Umbrella motion of 2-aminothiazole

Let x measure the pyramidal distortion at the N of NH₂ in 2-aminothiazole (SMILES Nc1nccs1), as mass-weighted distance from planarity along a relaxed path, in units of 0.85 √u Å. In cm⁻¹, on the whole line,

H = −23.3 d²/dx² + V, V = −2075.7x² + 2347.5x⁴.

V was fitted to MP2/def2-TZVP energies for |x| ≤ 0.8 (rms error 4 cm⁻¹); the rounded numbers define H. Bound the lowest even and odd levels, E₀ and E₁, and their difference δ. All claims are about this model, not about experiment.

Bounds, including derived ones and any figure marked "at most", are rounded outwards (lower ones down, upper ones up). Widths, ratios and the percentage come from the printed numbers.

V has minima of −458.8 at x = ±0.665, with harmonic quantum 622.0. A tangent to V as a function of x² is an oscillator that lies under it:

V ≈ −471.2 + 27.66x² + 2347.5(x² − 0.448)².

Dropping the last term gives E₀ ≥ −446, from −471.2 + √(23.3·27.66). That falls short of the best upper bound below by 95% of the zero-point energy, 255.8. The tangent at x² = 0.49 gives E₁ ≥ −347, from −563.6 + 3√(23.3·224.85).

Bazley and Fox keep part of what was dropped: R² ≥ RPR for any projector P. For that take

V = −9390 + 7314.3x² + 2347.5(x² − 2)².

Its oscillator has states |n⟩ at −9390 + 412.823(2n + 1), and R = x² − 2 has ⟨n|R|n⟩ = 0.02822(2n + 1) − 2 and ⟨n + 2|R|n⟩ = 0.02822√((n + 1)(n + 2)). The rest of V is 2347.5R². With P on the first N states of a given parity, only finitely many levels move. For N = 1, R|0⟩ = −1.972|0⟩ + 0.03991|2⟩, so the even block is

[149.7, −184.7; −184.7, −7322.1],

with lowest eigenvalue at least −7327; the first unmoved even level is −5675. The smaller of the two bounds E₀, and is still below the tangent bound. Upper ends in the table are Ritz values in the same N + 1 states.

N | E₀ | E₁ | δ | width/final δ | time
1 | [−7327, −4] | [−6503, 125] | [−6499, 7452] | 310 | 7 ms
2 | [−5681, −98] | [−4860, −41] | [−4762, 5640] | 230 | 6 ms
4 | [−2412, −192] | [−1606, −151] | [−1414, 2261] | 81 | 8 ms
6 | [−203.17, −202.95] | [−157.955, −157.884] | [44.99, 45.29] | 0.0066 | 8 ms
8 | [−203.0267, −203.0195] | [−157.8981, −157.8956] | [45.1214, 45.1311] | 0.00021 | 10 ms
10 | [−203.019815, −203.019800] | [−157.895848, −157.895834] | [45.123952, 45.123981] | 6.4×10⁻⁷ | 10 ms

The two brackets separate at N = 6. At N = 4 the lower bound on E₀ is off by at most 2300 and the upper one by at most 12. The last row also gives E₂ in [193.80656, 193.80663] and E₃ in [475.64619, 475.64638]. Since E₀ < V(0) = 0, the ground state of 2-aminothiazole dips at planarity; the higher eigenvalues of the last row's matrices show that exactly 2 levels lie below the barrier. E₃ − E₂ is 6.2 times δ. The semiclassical estimate 622.0·exp(−1.092)/√(eπ) = 71.4, with the barrier integral at the harmonic level, is 1.58 times δ.

With the same V and other masses, and R chosen afresh for each:

change | kinetic coefficient | N | E₀ | δ | lower end/45.123952
D for H on the N of NH₂ | 13.1 | 10 | [−249.630, −249.629] | [11.993, 11.994] | 0.266
T for H on the N of NH₂ | 9.54 | 10 | [−274.897, −274.896] | [4.7388, 4.7389] | 0.105

Gaps and ratios use the printed bounds unless stated. Intermediate decimals and uncertified values are each rounded from full precision. The final bounds are the row N = 10, and the worked block is the row N = 1.